The order of the levels of the Buckingham polarization potential

In the continuum in three dimensions, H = −∇² + V(r) (ħ = 1, mass ½), with V(r) = −80/(1 + r²)². A level's label starts with its number of radial nodes plus one. In what order do the lowest levels come, and how short a proof does each step have?

Bounds are rounded outwards (lower ones down, upper ones up), and each staircase's heights away from the curve that it bounds, sometimes with an extra margin. Gaps between levels come from the printed numbers.

At a fixed energy ε, the reduced radial function obeys w″ = Qw, with Q = ℓ(ℓ + 1)/r² + (V − ε). By Sturm's theorem its zeros count the sector's levels below ε, and raising Q can only remove zeros. So a staircase above Q can prove that one level is below ε, and a staircase below Q that the next is above. The table lists consecutive levels from a validated integration, with the running number of states, not counting spin. It then gives the gap to the next level, between the middles of their intervals and relative to the lower one's binding energy, a separating ε, and the fewest steps found for the two staircases, with at most 60 each and round radii.

level | E between | states | gap | ε | steps
1s | −47.44 and −47.43 | 1 | 38% | −38 | 4 + 2
1p | −29.50 and −29.49 | 4 | 38% | −24 | 9 + 6
2s | −18.17 and −18.16 | 5 | 18% | −16 | 16 + 20
1d | −14.82 and −14.81 | 10 | 43% | −12 | 12 + 9
2p | −8.441 and −8.440 | 13 | 54% | −6 | 16 + 12
3s | −3.8912 and −3.8911 | 14 | 2.4% | – | none found
1f | −3.7982 and −3.7981 | 21 | 51% | −2.8 | 16 + 20
2d | −1.867 and −1.866 | 26 | 63% | −1.3 | 35 + 26
3p | −0.6942 and −0.6941 | 29 | – | – | –

Two of these pairs of staircases are written out below. On a step of height ±k², let a be k times its length. Then y = w′/w becomes k(y + k tanh a)/(k + y tanh a) for +k², and k(y − k tan a)/(k + y tan a) for −k². w starts at zero, and the last step adds a zero if it's entered with y < −k. A wall is an infinitely high step, which starts w at zero or ends the count. Each row gives the radius where a step ends, its height (proved in interval arithmetic), a, the new y and the zeros so far. The proof itself uses unrounded a and y.

For 1d < −12, Q = 6/r² + 12 − 80/(1 + r²)², and a staircase above Q must give at least one zero:
r | height | a | y | zeros
0.18 | wall | – | ∞ | 0
0.285 | 122.2 | 1.161 | 13.46 | 0
0.37 | 17.5 | 0.3556 | 7.096 | 0
0.45 | −6 | 0.1960 | 4.196 | 0
0.64 | −13.6 | 0.7007 | 0.5540 | 0
0.72 | −11.1 | 0.2665 | −0.3402 | 0
0.81 | −8 | 0.2546 | −1.111 | 0
0.9 | −5 | 0.2012 | −1.744 | 0
1.05 | −0.6 | 0.1162 | −2.488 | 0
1.25 | 3.7 | 0.3847 | −3.391 | 0
2.4 | 11.3 | 3.866 | 4.109 | 1
∞ | 12.2 | – | k ≈ 3.493 | 1

For 2p > −12, Q = 2/r² + 12 − 80/(1 + r²)², and a staircase below Q must give at most one zero:
r | height | a | y | zeros
0.125 | 62.4 | 0.9874 | 10.45 | 0
0.205 | −14.1 | 0.3004 | 4.986 | 0
0.7 | −35.3 | 2.941 | 7.468 | 1
0.82 | −20 | 0.5367 | 2.412 | 1
0.93 | −13.7 | 0.4071 | 0.6367 | 1
1.05 | −8.7 | 0.3539 | −0.4197 | 1
1.2 | −4.3 | 0.3110 | −1.162 | 1
1.45 | −0.1 | 0.07906 | −1.674 | 1
∞ | 4.6 | – | k ≈ 2.145 | 1

For 2p < −6, Q = 2/r² + 6 − 80/(1 + r²)², and a staircase above Q must give at least two zeros:
r | height | a | y | zeros
0.068 | wall | – | ∞ | 0
0.125 | 359.3 | 1.080 | 23.89 | 0
0.18 | 56.5 | 0.4134 | 11.96 | 0
0.235 | −7.3 | 0.1486 | 6.949 | 0
0.295 | −29.6 | 0.3264 | 3.566 | 0
0.47 | −38.6 | 1.087 | −3.950 | 0
0.57 | −33.4 | 0.5779 | −13.93 | 0
0.88 | −16.8 | 1.271 | 2.723 | 1
0.97 | −13.1 | 0.3257 | 1.197 | 1
1.05 | −10.2 | 0.2555 | 0.3300 | 1
1.15 | −7.3 | 0.2702 | −0.4046 | 1
1.25 | −4.9 | 0.2214 | −0.9415 | 1
1.4 | −2.1 | 0.2174 | −1.473 | 1
1.6 | 0.5 | 0.1414 | −1.942 | 1
1.9 | 2.8 | 0.5020 | −2.524 | 1
∞ | 6.1 | – | k ≈ 2.470 | 2

For 3s > −6, Q = 6 − 80/(1 + r²)², and a staircase below Q must give at most two zeros:
r | height | a | y | zeros
0.43 | −74.1 | 3.701 | 13.73 | 1
0.54 | −51 | 0.7856 | 2.254 | 1
0.64 | −42 | 0.6481 | −2.100 | 1
0.92 | −34.3 | 1.640 | 13.35 | 2
1.05 | −17.5 | 0.5438 | 3.694 | 2
1.15 | −12.1 | 0.3479 | 1.756 | 2
1.25 | −8.9 | 0.2983 | 0.7103 | 2
1.35 | −6.2 | 0.2490 | 0.07196 | 2
1.5 | −4.1 | 0.3037 | −0.5565 | 2
1.7 | −1.6 | 0.2530 | −0.9969 | 2
2.05 | 0.7 | 0.2928 | −1.148 | 2
∞ | 3 | – | k ≈ 1.732 | 2